Magnetization curves of an Ising model on the honeycomb lattice, with J₁, J₂, J₃, J₄ and J₆

The infinite honeycomb lattice consists of the integer points (x, y) with x − y not divisible by 3, with metric R² = x² + xy + y². Each site has a spin σ = ±1, and H = Σ J σᵢσⱼ, counting each pair once, with couplings labelled by symmetry class.

class | R² | example | pairs per site
1 | 1 | (1,0) to (0,1) | 3/2
2 | 3 | (2,0) to (0,1) | 3
3 | 4 | (−1,0) to (1,0) | 3/2
4 | 7 | (−2,0) to (0,1) | 3
6 | 12 | (−2,0) to (0,2) | 3

Bound the least energy per site E₀ at each magnetization M from 0 to 1, for (J₁, J₂, J₃, J₄, J₆) = (−6, 2, −1, 1, 1), (20, 1, 3, 4, −3) and (5, 3, 3, 2, 2).

With spatial averages M = ⟨σ⟩ and C = ⟨σᵢσⱼ⟩, the energy per site is E = (3/2)J₁C₁ + 3J₂C₂ + (3/2)J₃C₃ + 3J₄C₄ + 3J₆C₆. An inequality that holds in every state of a small cluster can be averaged over all the cluster's symmetry images. That makes it a linear constraint on these moments in any configuration, periodic or not. Below, a, b, c, … are the values on a cluster's sites, in order, and brackets give the classes of their pairs. Coexisting domains of two structures attain the chord between their points (M, E). Kanamori's method proves a chord to be E₀ by writing E minus the chord as a sum of nonnegative terms.

For (−6, 2, −1, 1, 1), E = −9C₁ + 6C₂ − (3/2)C₃ + 3C₄ + 3C₆. A search of periodic cells suggests these structures, with moments (M, C₁, C₂, C₃, C₄, C₆):
I: σ = −1 only where y ≡ 0, 1 mod 4 (8-site cell); (0, 1/3, −1/3, −1/3, −1/3, −1/3); E = −13/2
II: σ = −1 only where x + y ≡ 0, 1 mod 5 (10-site cell); (1/5, 7/15, −1/15, −1/15, −1/3, −1/3); E = −13/2
III: σ = −1 only where x + y ≡ 0, 1 mod 6 (12-site cell); (1/3, 5/9, 1/9, 1/9, −1/9, −1/3); E = −35/6
IV: σ = −1 only at (0,−1), (1,−1), (−1,0), (1,0), (−1,1), (0,1), with periods (6,0), (0,6) (24-site 2√3×2√3 cell); (1/2, 2/3, 1/3, 1/3, 0, 0); E = −9/2
V: σ = +1 everywhere; (1, 1, 1, 1, 1, 1); E = 3/2

On the triangle a (1,0), b (2,0), c (0,1) [ab, ac in class 1; bc in 2], ⟨(b+c−a)²⟩ = 3 − 4C₁ + 2C₂ ≥ 1, as the sum is odd, so L₁ = 1 − 2C₁ + C₂ ≥ 0.
On the equilateral triangle a (2,−2), b (−2,0), c (0,2) [all pairs in class 6], (a+b+c)² ≥ 1 gives L₂ = 1 + 3C₆ ≥ 0.
On (1,−1), (−2,0), (0,2) [ab, ac in 4; bc in 6], (a+b+c)² ≥ 1 gives L₃ = 1 + 2C₄ + C₆ ≥ 0.
On a (1,0), b (2,0), c (0,1), d (2,1), e (0,2) [ab, ac, bd, ce in 1; ad, ae, bc, de in 2; be, cd in 3], ⟨(a−b−c+d+e)²⟩ = 5 − 8C₁ + 8C₂ − 4C₃ ≥ 1, so L₄ = 1 − 2C₁ + 2C₂ − C₃ ≥ 0.
Chord I–II is exact, as E + 13/2 = 3L₁ + (1/2)L₂ + (3/2)L₃ + (3/2)L₄ ≥ 0.
On the centred triangle a (1,−1), b (1,0), c (2,0), d (0,1) [ab, bc, bd in 1; ac, ad, cd in 2], ⟨(a−b+c+d−1)²⟩ = 5 − 4M − 6C₁ + 6C₂ ≥ 1, so L₅ = 2 − 2M − 3C₁ + 3C₂ ≥ 0.
On a (1,0), b (2,0), c (0,1), d (3,1), e (3,2), f (−1,3), g (2,3), k (−1,4), l (0,4), add these lines, whose means follow the arrows:
  −(b + c + d + f + g + l) → −6M
  −(ab + ac + de + eg + fk + kl) → −6C₁
  bc + dg + fl − (bd + cf + gl) → 0, in class 2
  ad + af + be + ck + el + gk → 6C₄
  bl + cg + df → 3C₆
Over 2⁹ states the least sum is −7, so L₆ = 7 − 6M − 6C₁ + 6C₄ + 3C₆ ≥ 0.
Chord II–III is exact, as E − (5M − 15/2) = (1/2)L₂ + (3/2)L₄ + L₅ + (1/2)L₆ ≥ 0.
On (−2,0), (0,2) [in class 6], L₇ = ⟨(1−a)(1−b)⟩ = 1 − 2M + C₆ ≥ 0.
Chord III–IV is exact, as E − (8M − 17/2) = (3/2)L₄ + L₅ + (1/2)L₆ + (3/2)L₇ ≥ 0.
On (−2,0), (0,1) [in class 4], L₈ = ⟨(1−a)(1−b)⟩ = 1 − 2M + C₄ ≥ 0.
Chord IV–V is exact, as E − (12M − 21/2) = 3L₁ + (3/2)L₄ + 3L₇ + 3L₈ ≥ 0.

So in a field, with energy E − hM, M = 1/5 for 0 < h < 5, M = 1/3 for 5 < h < 8, M = 1/2 for 8 < h < 12 and M = 1 for h > 12. A linear program at fixed M also bounds E₀, starting from the range that the one-site moment leaves each term alone (Fréchet's inequalities). The table gives its bound at the M of I, II, III and IV as larger clusters are admitted, and the worst gap there, relative to the 164/25 by which II beats a random arrangement with the same M, which has E = 3/50.

M | 0 | 1/5 | 1/3 | 1/2 | gap
each term alone (Fréchet) | −45/2 | −177/10 | −29/2 | −21/2 | 244%
plus L on ≤ 3 sites | −19/2 | −89/10 | −17/2 | −6 | 46%
plus L on ≤ 4 sites | −17/2 | −81/10 | −47/6 | −11/2 | 30%
plus L on ≤ 5 sites | −13/2 | −13/2 | −13/2 | −9/2 | 10%
plus L on ≤ 9 sites | −13/2 | −13/2 | −35/6 | −9/2 | 0

For (20, 1, 3, 4, −3), E = 30C₁ + 3C₂ + (9/2)C₃ + 12C₄ − 9C₆. The candidates are:
VI: σ = −1 only where x − y ≡ 1 mod 3 (2-site cell); (0, −1, 1, −1, −1, 1); E = −105/2
VII: σ = −1 only at (0,1), (3,1), (1,2), with periods (2,2), (−2,4) (8-site 2×2 cell); (1/4, −1/2, 1/2, −1/2, −1/2, 1); E = −123/4
VIII: σ = −1 only where x − y ≡ 2 mod 6 (4-site cell); (1/2, 0, 1/3, 0, 0, 1); E = −8
IX: σ = −1 only at (1,0), with periods (2,2), (−2,4) (8-site 2×2 cell); (3/4, 1/2, 1/2, 1/2, 1/2, 1); E = 63/4
V: M = 1, E = 81/2

On (−1,0), (1,0) [in class 3], L₉ = ⟨(1−a)(1−b)⟩ = 1 − 2M + C₃ ≥ 0.
On (1,0), (0,1) [in class 1], L₁₀ = ⟨(1−a)(1−b)⟩ = 1 − 2M + C₁ ≥ 0.
On the rectangle a (0,−1), b (−1,0), c (1,0), d (0,1) [ab, cd in 1; ac, bd in 2; ad, bc in 3], ⟨(a+b+c+d−1)²⟩ = 5 − 8M + 4C₁ + 4C₂ + 4C₃ ≥ 1, so L₁₁ = 1 − 2M + C₁ + C₂ + C₃ ≥ 0.
Chord VI–VII is exact, as E − (87M − 105/2) = 12L₈ + (3/2)L₉ + 27L₁₀ + 3L₁₁ + 9(1 − C₆) ≥ 0.
On a (0,−1), b (1,−1), c (−2,0), d (−1,0), e (1,0), f (2,0), g (−1,1), k (0,1), l (−2,2), m (0,2), add:
  −3(a + b + d + e + g + k + l + m) → −24M
  ab + ad + be + dg + ek + gk + gl + km → 8C₁
  ac + ae + ag + bd + bf + bk + dk + dl + eg + em + gm + kl → 12C₂
  ak + bg + de + lm → 4C₃
  al + bm + dm + el → 4C₄
  −(cm + fl) → −2C₆
Over 2¹⁰ states the least sum is −10, so L₁₂ = 5 − 12M + 4C₁ + 6C₂ + 2C₃ + 2C₄ − C₆ ≥ 0.
Chord VII–VIII is exact, as E − (91M − 107/2) = 11L₈ + (7/2)L₉ + 28L₁₀ + (1/2)L₁₂ + (17/2)(1 − C₆) ≥ 0.
On a (0,−1), b (1,−1), c (−1,0), d (1,0), e (2,0), f (−1,1), g (0,1), k (−2,2), l (0,2), add:
  −5(e + k) − 10(a + b + c + d + f + g + l) → −80M
  2(ab + ac + bd + cf + dg + fg + gl) → 14C₁
  3(be + ck) + 2(ad + af + bc + bg + cg + df + dl + fl) + eg + gk → 24C₂
  2(ag + bf + cd) + el + kl → 8C₃
  2(bl + cl + dk + ef) + ae + ak → 10C₄
  −4ek → −4C₆
  2al − (bk + ce) → 0, in a further class 5, with R² = 9
Over 2⁹ states the least sum is −36, so L₁₃ = 18 − 40M + 7C₁ + 12C₂ + 4C₃ + 5C₄ − 2C₆ ≥ 0.
Chord VIII–IX is exact, as E − (95M − 111/2) = (43/4)L₈ + (7/2)L₉ + (113/4)L₁₀ + (1/4)L₁₃ + (17/2)(1 − C₆) ≥ 0.
On (2,0), (0,1) [in class 2], L₁₄ = ⟨(1−a)(1−b)⟩ = 1 − 2M + C₂ ≥ 0.
Chord IX–V is exact, as E − (99M − 117/2) = 12L₈ + (9/2)L₉ + 30L₁₀ + 3L₁₄ + 9(1 − C₆) ≥ 0.
So M = 0 for 0 < h < 87, M = 1/4 for 87 < h < 91, M = 1/2 for 91 < h < 95, M = 3/4 for 95 < h < 99 and M = 1 for h > 99. At M = 0 the linear program's bound, with Fréchet's inequalities always kept, drops from −105/2 to −107/2 without L₁₁. No other single L matters there.

For (5, 3, 3, 2, 2), E = (15/2)C₁ + 9C₂ + (9/2)C₃ + 6C₄ + 6C₆. The candidates are:
X: σ = −1 only at (1,0), (0,1), (2,1), with periods (3,0), (0,3) (6-site √3×√3 cell); (0, −1/9, −1/3, −1/9, −1/9, −1/3); E = −7
XI: σ = −1 only where 7x − y ≡ 1, 4, 7, 11, 14, 17 mod 21 (14-site cell); (1/7, 1/21, −1/3, −1/7, −1/21, −1/3); E = −39/7
XII: σ = −1 only where x ≡ 0 mod 3 (6-site √3×√3 cell); (1/3, 1/9, −1/3, 1/9, 1/9, −1/3); E = −3
XIII: σ = −1 only where 7x − y ≡ 1, 2, 5, 22 mod 24 (16-site cell); (1/2, 1/3, 0, 0, 1/6, 0); E = 7/2
XIV: σ = −1 only at (1,0), with periods (3,0), (0,3) (6-site √3×√3 cell); (2/3, 1/3, 1/3, 1/3, 1/3, 1/3); E = 11
V: M = 1, E = 33

On (2,0), (0,1), (1,2) [all pairs in class 2], (a+b+c)² ≥ 1 gives L₁₅ = 1 + 3C₂ ≥ 0.
On a (2,−2), b (1,−1), c (−2,0), d (−1,0), e (0,1), f (0,2) [ab, cd, ef in 1; bd, be, de in 2; ad, ae, bc, bf, ce, df in 4; ac, af, cf in 6], ⟨(a+b+c+d+e+f−1)²⟩ = 7 − 12M + 6C₁ + 6C₂ + 12C₄ + 6C₆ ≥ 1, so L₁₆ = 1 − 2M + C₁ + C₂ + 2C₄ + C₆ ≥ 0.
On the regular hexagon a (1,0), b (2,0), c (0,1), d (2,1), e (0,2), f (1,2) [ab, ac, bd, ce, df, ef in 1; ad, ae, bc, bf, cf, de in 2; af, be, cd in 3], ⟨(a+b+c+d+e+f−1)²⟩ = 7 − 12M + 12C₁ + 12C₂ + 6C₃ ≥ 1, so L₁₇ = 1 − 2M + 2C₁ + 2C₂ + C₃ ≥ 0.
On a (0,−2), b (2,−2), c (0,−1), d (1,−1), e (−2,0), f (−1,0), g (1,0), k (2,0), l (−1,1), m (0,1), o (−2,2), p (0,2), add:
  −(c + d + f + g + l + m) − 2(a + b + e + k + o + p) → −18M
  2(ac + bd + ef + gk + lo + mp) + cd + cf + dg + fl + gm + lm → 18C₁
  ad + af + bc + bg + ce + cg + cl + df + dk + dm + el + fm + fo + gl + gp + km + lp + mo → 18C₂
  2(ab + ae + bk + eo + kp + op) + cm + dl + fg → 15C₃
  ag + al + bf + bm + ck + co + de + dp + em + fp + go + kl → 12C₄
  2(ak + ao + be + bp + ep + ko) → 12C₆
Over 2¹² states the least sum is −15, so L₁₈ = 5 − 6M + 6C₁ + 6C₂ + 5C₃ + 4C₄ + 4C₆ ≥ 0.
On a cluster of 16 sites, optimized weights (not listed), checked on all 2¹⁶ states, give L₁₉ = 35 − 50M + 43C₁ + 51C₂ + 34C₃ + 20C₄ + 19C₆ ≥ 0.
Chord X–XI is not proved: E − (10M − 277/39) = (47/78)L₂ + (5/26)L₁₅ + (22/13)L₁₆ + (5/26)L₁₇ + (1/13)L₁₈ + (3/26)L₁₉ ≥ 0 falls 4/39 short, at moments (4/39, 1/39, −1/3, −7/39, −1/13, −1/3) for which no structure was found.
On the centred triangle a (3,−2), b (−1,0), c (1,0), d (1,2) [ac, bc, cd in 3; ab, ad, bd in 6], ⟨(a+b+c+d−1)²⟩ = 5 − 8M + 6C₃ + 6C₆ ≥ 1, so L₂₀ = 2 − 4M + 3C₃ + 3C₆ ≥ 0.
Chord XI–XII is exact, as E − ((27/2)M − 15/2) = (1/4)L₂ + (1/2)L₁₅ + 3L₁₆ + (9/4)L₁₇ + (3/4)L₂₀ ≥ 0.
On a (1,−1), b (1,0), c (2,0), d (2,1), e (3,1), f (0,2) [ab, bc, cd, de in 1; ac, bd, bf, ce, df in 2; cf in 3; ad, af, be, ef in 4; ae in 6], ⟨(a+b+c+d+e+f−3)²⟩ = 15 − 36M + 8C₁ + 10C₂ + 2C₃ + 8C₄ + 2C₆ ≥ 1, so L₂₁ = 7 − 18M + 4C₁ + 5C₂ + C₃ + 4C₄ + C₆ ≥ 0.
On the sites of L₁₇, ⟨(a+b+c+d+e+f−3)²⟩ = 15 − 36M + 12C₁ + 12C₂ + 6C₃ ≥ 1, so L₂₂ = 7 − 18M + 6C₁ + 6C₂ + 3C₃ ≥ 0.
Chord XII–XIII is exact, as E − (39M − 16) = (9/4)L₇ + (3/4)L₂₀ + (3/2)L₂₁ + (1/4)L₂₂ ≥ 0.
Chord XIII–XIV is exact, as E − (45M − 19) = (9/2)L₇ + (9/4)L₉ + (3/2)L₂₁ + (1/4)L₂₂ ≥ 0.
Chord XIV–V is exact, as E − (66M − 33) = 6L₇ + 6L₈ + (9/2)L₉ + (15/2)L₁₀ + 9L₁₄ ≥ 0.
So M = 1/3 for 27/2 < h < 39, M = 1/2 for 39 < h < 45, M = 2/3 for 45 < h < 66 and M = 1 for h > 66. This leaves out the structures next to an unproved chord. At M = 0 the linear program's bound drops from −7 to −8 without L₂, −1007/140 without L₁₅, −8 without L₁₆, −123/17 without L₁₇ and −249/35 without L₁₈. No other single L matters there.

The searches whose results were kept took 3 s.